The order of the low levels of Be₃¹⁰⁺ (isosceles triangle with apex angle 120°, R = 0.4 bohr)

Two electrons move in the continuum around fixed nuclei: Be(1) and Be(3) are each a distance R from Be(2), at an angle of 120°, where R = 0.4. In atomic units Ĥ = h₁ + h₂ + 1/r₁₂, with h = −∇²/2 − 4/r_Be(1) − 4/r_Be(2) − 4/r_Be(3). Energies omit the nuclear repulsion, 2·16/0.4 + 16/0.693 ≈ 103.09. The point group is C2v, with Be(1) at (0, 0.35, −0.07), Be(2) at (0, 0, 0.13) and Be(3) at (0, −0.35, −0.07). Levels are numbered 1¹A₁, 2¹A₁, … in each sector. How much of their order can be proved?

Bounds are rounded outwards (lower ones down, upper ones up). Gaps come from the printed numbers.

The states of h below −5.5 are counted by the eigenvalues above 1 of its Birman–Schwinger kernel. Expanding that in 1518 Sturmians, with a bound on the rest, shows that eigenvalue number 15 is at most 0.957, so there are only 14: 7×a₁ + 3×b₂ + 3×b₁ + a₂. Gaussian orbitals |i⟩ approximate those, and 6×a₁ + 3×b₂ + a₂ + 3×b₁ more allow for correlation. Bounds on their residuals prove h ≥ Σ eᵢ|i⟩⟨i| − 5.5(1 − P), where P projects on all 27. These are the main ones used below, with their radius about the centre of charge, their mean inverse distance from each kind of centre (which shows where they sit) and their e:

orbital | √⟨r²⟩ | ⟨1/r_Be(1)⟩ | ⟨1/r_Be(2)⟩ | e
1a₁ | 0.346 | 2.89 | 4.30 | −28.442
1b₂ | 0.490 | 3.26 | 2.34 | −19.882
2a₁ | 0.561 | 2.13 | 2.79 | −14.905
1b₁ | 0.631 | 1.73 | 2.00 | −13.164
3a₁ | 0.82 | 1.55 | 1.95 | −11.226
4a₁ | 0.85 | 1.69 | 1.43 | −9.330
2b₂ | 0.94 | 1.37 | 1.35 | −8.314
1a₂ | 0.95 | 1.32 | 1.27 | −8.029
3b₂ | 1.1 | 1.26 | 1.13 | −7.949

Without repulsion a configuration has its bare energy, the sum of its e. A state with an electron outside P is only known to lie above −28.442 − 5.5 = −33.942, a ceiling on every bound from these orbitals. Bazley's projection restores part of the repulsion: by Cauchy–Schwarz, 1/r₁₂ is at least the operator that is (Q r₁₂ Q)⁻¹ on a set Q of configurations and 0 elsewhere, so that replacement lowers every level. Here Q holds all 729 products, and the true Ĥ in the same space gives upper bounds (15 s). Each gap is relative to the level's distance below the one-electron ion at −28.438.

level | leading configuration (uncertified) | its bare energy | lower | upper | gap
1¹A₁ | (1a₁)² over 99% | −28.442 − 28.442 = −56.884 | −54.192 | −54.013 | 0.70%
1³B₂ | 1a₁ 1b₂ over 99% | −28.442 − 19.882 = −48.324 | −46.607 | −46.575 | 0.18%
1¹B₂ | 1a₁ 1b₂ over 99% | −28.442 − 19.882 = −48.324 | −45.714 | −45.511 | 1.2%
1³A₁ | 1a₁ 2a₁ over 99% | −28.442 − 14.905 = −43.347 | −41.642 | −41.604 | 0.29%
2¹A₁ | 1a₁ 2a₁ 98% | −28.442 − 14.905 = −43.347 | −41.138 | −40.979 | 1.3%
1³B₁ | 1a₁ 1b₁ over 99% | −28.442 − 13.164 = −41.606 | −40.011 | −39.978 | 0.29%
1¹B₁ | 1a₁ 1b₁ 99% | −28.442 − 13.164 = −41.606 | −39.713 | −39.613 | 0.89%
2³A₁ | 1a₁ 3a₁ 99% | −28.442 − 11.226 = −39.668 | −38.301 | −38.277 | 0.24%
3¹A₁ | 1a₁ 3a₁ 87% | −28.442 − 11.226 = −39.668 | −38.118 | −38.013 | 1.1%
4¹A₁ | (1b₂)² 78% | −19.882 − 19.882 = −39.764 | −37.651 | −37.534 | 1.3%
3³A₁ | 1a₁ 4a₁ 99% | −28.442 − 9.330 = −37.772 | −36.446 | −36.400 | 0.58%
5¹A₁ | 1a₁ 4a₁ 89% | −28.442 − 9.330 = −37.772 | −36.271 | −36.146 | 1.6%
2³B₂ | 1a₁ 2b₂ 87% | −28.442 − 8.314 = −36.756 | −35.574 | −35.522 | 0.73%
2¹B₂ | 1a₁ 2b₂ 93% | −28.442 − 8.314 = −36.756 | −35.542 | −35.472 | 1.0%
3³B₂ | 1a₁ 3b₂ 87% | −28.442 − 7.949 = −36.391 | −35.354 | −35.307 | 0.68%
1³A₂ | 1a₁ 1a₂ over 99% | −28.442 − 8.029 = −36.471 | −35.296 | −35.240 | 0.82%
3¹B₂ | 1a₁ 3b₂ 94% | −28.442 − 7.949 = −36.391 | −35.288 | −35.206 | 1.2%
1¹A₂ | 1a₁ 1a₂ 99% | −28.442 − 8.029 = −36.471 | −35.274 | −35.205 | 1.0%

The same calculation puts every other level at −34.663 or above, so exactly 10·1 + 8·3 = 34 states lie lower, counting each level's spin and spatial degeneracy. The proved order is 1¹A₁ < 1³B₂ < 1¹B₂ < 1³A₁ < 2¹A₁ < 1³B₁ < 1¹B₁ < 2³A₁ < 3¹A₁ < 4¹A₁ < 3³A₁ < 5¹A₁ < {2³B₂, 2¹B₂} < 3³B₂ < {1³A₂, 3¹B₂, 1¹A₂}, with overlapping enclosures in braces. Repulsion puts 3¹A₁ below 4¹A₁, although 1a₁ 3a₁ starts 0.096 above (1b₂)².

Separate Temple–Lehmann bounds with correlated Gaussians narrow 1¹A₁ to [−54.0200991, −54.0200750], 1³B₂ to [−46.5765898, −46.5765518] and 1¹B₂ to [−45.5206726, −45.5206032].

Where one configuration makes up at least half of both a triplet and a singlet of the same symmetry, the best of these enclosures test Hund's rule. The means are those of the pure configuration in each spin:

configuration | levels | ⟨r₁₂⟩ | ⟨1/r₁₂⟩ | singlet − triplet | lower level
1a₁ 1b₂ | 1³B₂, 1¹B₂ | 0.651, 0.454 | 1.76, 2.90 | [1.0558792, 1.0559866] | triplet
1a₁ 2a₁ | 1³A₁, 2¹A₁ | 0.659, 0.554 | 1.76, 2.50 | [0.466, 0.663] | triplet
1a₁ 1b₁ | 1³B₁, 1¹B₁ | 0.707, 0.623 | 1.65, 2.08 | [0.265, 0.398] | triplet
1a₁ 3a₁ | 2³A₁, 3¹A₁ | 0.827, 0.796 | 1.43, 1.80 | [0.159, 0.288] | triplet
1a₁ 4a₁ | 3³A₁, 5¹A₁ | 0.859, 0.850 | 1.38, 1.52 | [0.129, 0.300] | triplet
1a₁ 2b₂ | 2³B₂, 2¹B₂ | 0.929, 0.923 | 1.28, 1.36 | [−0.020, 0.102] | undecided
1a₁ 3b₂ | 3³B₂, 3¹B₂ | 1.12, 1.11 | 1.07, 1.19 | [0.019, 0.148] | triplet
1a₁ 1a₂ | 1³A₂, 1¹A₂ | 0.943, 0.938 | 1.25, 1.32 | [−0.034, 0.091] | undecided